Order of two Bloch levels at K in a hexagonal lattice with space group P6̄m2

A particle in the infinite continuum has H = −∇² + V, with

V = −0.1 C₁ − 0.1 C₂
C₁ = sin x − sin y − sin(x − y)
C₂ = [cos x + cos y + cos(x − y)] cos z

The coordinates are the phases bᵢ·r of the cell's reciprocal basis, so ∇² = ∂x² + ∂x∂y + ∂y² + 0.5∂z², with energies in units of ħ²b₁²/2m. Reciprocal vectors G = (h, j, l) have integer entries, and |G|² = h² + hj + j² + 0.5l².

At Bloch vectors ±k, with k = (1/3, 1/3, 0), sector A is even under (x, y, z) → (−x + y, y, z) and (−y, x − y, −z). Sector B is even under (x, x − y, −z), and odd under (−y, −x, z). Bound their lowest levels, E_A and E_B, and Δ = E_B − E_A.

Bounds and percentage ranges are rounded outwards (lower limits down, upper ones up), and each term in a sum's upper bound is rounded up. Percentages, and bounds on Δ for this V, come from the printed numbers.

Term by term V ≥ −(0.1×3 + 0.1×3) = −0.6, and subdividing the cell proves V ≥ v = −0.41.

Sector A has symmetrized waves of kinetic energy 1/3, 5/6, 4/3, …, of which five are needed.

function | kinetic energy t | mean square
f₁ = cos(2x/3 − y/3) + cos(x/3 − 2y/3) + cos(x/3 + y/3) | 1/3 | 3/2
f₂ = [cos(2x/3 − y/3) + cos(x/3 − 2y/3) + cos(x/3 + y/3)] cos z | 5/6 | 3/4
f₃ = [cos(4x/3 − 2y/3) + cos(2x/3 − 4y/3) + cos(2x/3 + 2y/3)] cos z | 11/6 | 3/4
f₄ = sin(5x/3 − 4y/3) − sin(5x/3 − y/3) + sin(4x/3 − 5y/3) − sin(4x/3 + y/3) − sin(x/3 − 5y/3) + sin(x/3 + 4y/3) | 7/3 | 3
f₅ = [cos(5x/3 − 4y/3) + cos(5x/3 − y/3) + cos(4x/3 − 5y/3) + cos(4x/3 + y/3) + cos(x/3 − 5y/3) + cos(x/3 + 4y/3)] cos z | 17/6 | 3/2

C₁f₁ = −(1/2) f₄
C₂f₁ = f₂ + f₃ + (1/2) f₅
Vf₁ = −0.1 f₂ − 0.1 f₃ + 0.05 f₄ − 0.05 f₅

So f₁ has energy θ = 1/3, and squared couplings (after normalization) w₂ = 0.1²/2 = 0.005, w₃ = 0.1²/2 = 0.005, w₄ = 0.05²×2 = 0.005 and w₅ = 0.05² = 0.0025. Orthogonal to f₁, H ≥ t + v ≥ 5/6 − 0.41 = 127/300. By the Schur complement, any E below 127/300 with Σ w/(t + v − E) ≤ θ − E is a lower bound. At E = 0.287 the sum is 0.005/(409/3000) + 0.005/(3409/3000) + 0.005/(4909/3000) + 0.0025/(6409/3000) ≤ 0.0367 + 0.0045 + 0.0031 + 0.0012 = 0.0455, and θ − E = 139/3000, so E_A ≥ 0.287. Temple's inequality, with variance Σw = 0.0175 and the second level at least 127/300, gives 1/3 − 0.0175/0.09 ≥ 0.138. V averages 0 in f₂, so f₁ + u f₂ has energy (1/3 − 0.1 u + (5/12) u²)/(1 + 0.5 u²), and u = 0.2 gives E_A ≤ 0.324.

Sector B starts at t = 5/6, 11/6, 7/3, …, of which five are needed.

function | t | mean square
g₁ = [sin(2x/3 − y/3) − sin(x/3 − 2y/3) − sin(x/3 + y/3)] sin z | 5/6 | 3/4
g₂ = [sin(2x/3 − y/3) − sin(x/3 − 2y/3) − sin(x/3 + y/3)] sin 2z | 7/3 | 3/4
g₃ = [cos(5x/3 − 4y/3) − cos(5x/3 − y/3) − cos(4x/3 − 5y/3) + cos(4x/3 + y/3) + cos(x/3 − 5y/3) − cos(x/3 + 4y/3)] sin z | 17/6 | 3/2
g₄ = [sin(4x/3 − 2y/3) − sin(2x/3 − 4y/3) − sin(2x/3 + 2y/3)] sin 2z | 10/3 | 3/4
g₅ = [sin(5x/3 − 4y/3) + sin(5x/3 − y/3) − sin(4x/3 − 5y/3) − sin(4x/3 + y/3) − sin(x/3 − 5y/3) − sin(x/3 + 4y/3)] sin 2z | 13/3 | 3/2

C₁g₁ = (1/2) g₃
C₂g₁ = (1/2) g₂ − (1/2) g₄ + (1/4) g₅
Vg₁ = −0.05 g₂ − 0.05 g₃ + 0.05 g₄ − 0.025 g₅

Here θ = 5/6, and w₂ = 0.05² = 0.0025, w₃ = 0.05²×2 = 0.005, w₄ = 0.05² = 0.0025 and w₅ = 0.025²×2 = 0.00125. E must stay below 11/6 − 0.41 = 427/300. At E = 0.8263 the sum is 0.0025/(32911/30000) + 0.005/(47911/30000) + 0.0025/(62911/30000) + 0.00125/(92911/30000) ≤ 0.00228 + 0.00314 + 0.00120 + 0.00041 = 0.00703, and θ − E = 211/30000, so E_B ≥ 0.8263. Temple's inequality, with variance Σw = 0.01125, gives 5/6 − 0.01125/0.59 ≥ 0.8142. V averages 0 in g₃, so g₁ + u g₃ has energy (5/6 − 0.2 u + (17/3) u²)/(1 + 2 u²), and u = 0.025 gives E_B ≤ 0.8309.

So far 0.5023 ≤ Δ ≤ 0.5439, which already puts A lower. Now let P project on a sector's n functions of least kinetic energy, listed above or not. Ritz's upper bound ignores the rest. Schur's lower bound keeps the couplings to them, but lowers V to −0.41 among them. Aronszajn's lowers W = V + 0.41 ≥ 0 to WP(PWP)⁻¹PW, and also bounds the second level, which Temple's inequality needs.

sector | n | Ritz (upper) | Schur | Aronszajn | Temple | (upper − best lower)/splitting | time
A | 1 | 0.334 | 0.287 | 0.291 | 0.203 | 8.4% | 5 ms
A | 3 | 0.3235 | 0.3146 | 0.3148 | 0.2985 | 1.7% | 5 ms
A | 7 | 0.3178 | 0.3164 | 0.3164 | 0.3124 | 0.27% | 5 ms
A | 17 | 0.3166883 | 0.3166836 | 0.3166837 | 0.3166422 | 0.00090% | 6 ms
B | 1 | 0.8334 | 0.8263 | 0.8264 | 0.8142 | 1.4% | 4 ms
B | 3 | 0.8317 | 0.8269 | 0.8270 | 0.8228 | 0.92% | 3 ms
B | 8 | 0.8278249 | 0.8278154 | 0.8278155 | 0.8277829 | 0.0018% | 4 ms

Hence 0.5111272 ≤ Δ ≤ 0.5111412, and A is lower. Among all the levels at this k (uncertified), E_A is band 2 and E_B is band 7.

First-order perturbation theory gives Δ = 0.5. Second order gives 1/3 − 0.005/0.5 − 0.005/1.5 − 0.005/2 − 0.0025/2.5 ≈ 0.3165000 for A, which is provably too low, by 0.035% to 0.037% of |Δ|. For B it gives 5/6 − 0.0025/1.5 − 0.005/2 − 0.0025/2.5 − 0.00125/3.5 ≈ 0.8278095, which is provably too low, by 0.0011% to 0.0031% of |Δ|.

By Hellmann–Feynman, ⟨C⟩ is a level's slope in that term's amplitude. Every term has mean 0 in f₁ and g₁. The means in the converged states are uncertified, and the last column is proved.

term | mean in state A | in state B | Δ without the term
C₁ | 0.05 | 0.05 | [0.511, 0.512]
C₂ | 0.28 | 0.06 | [0.499, 0.501]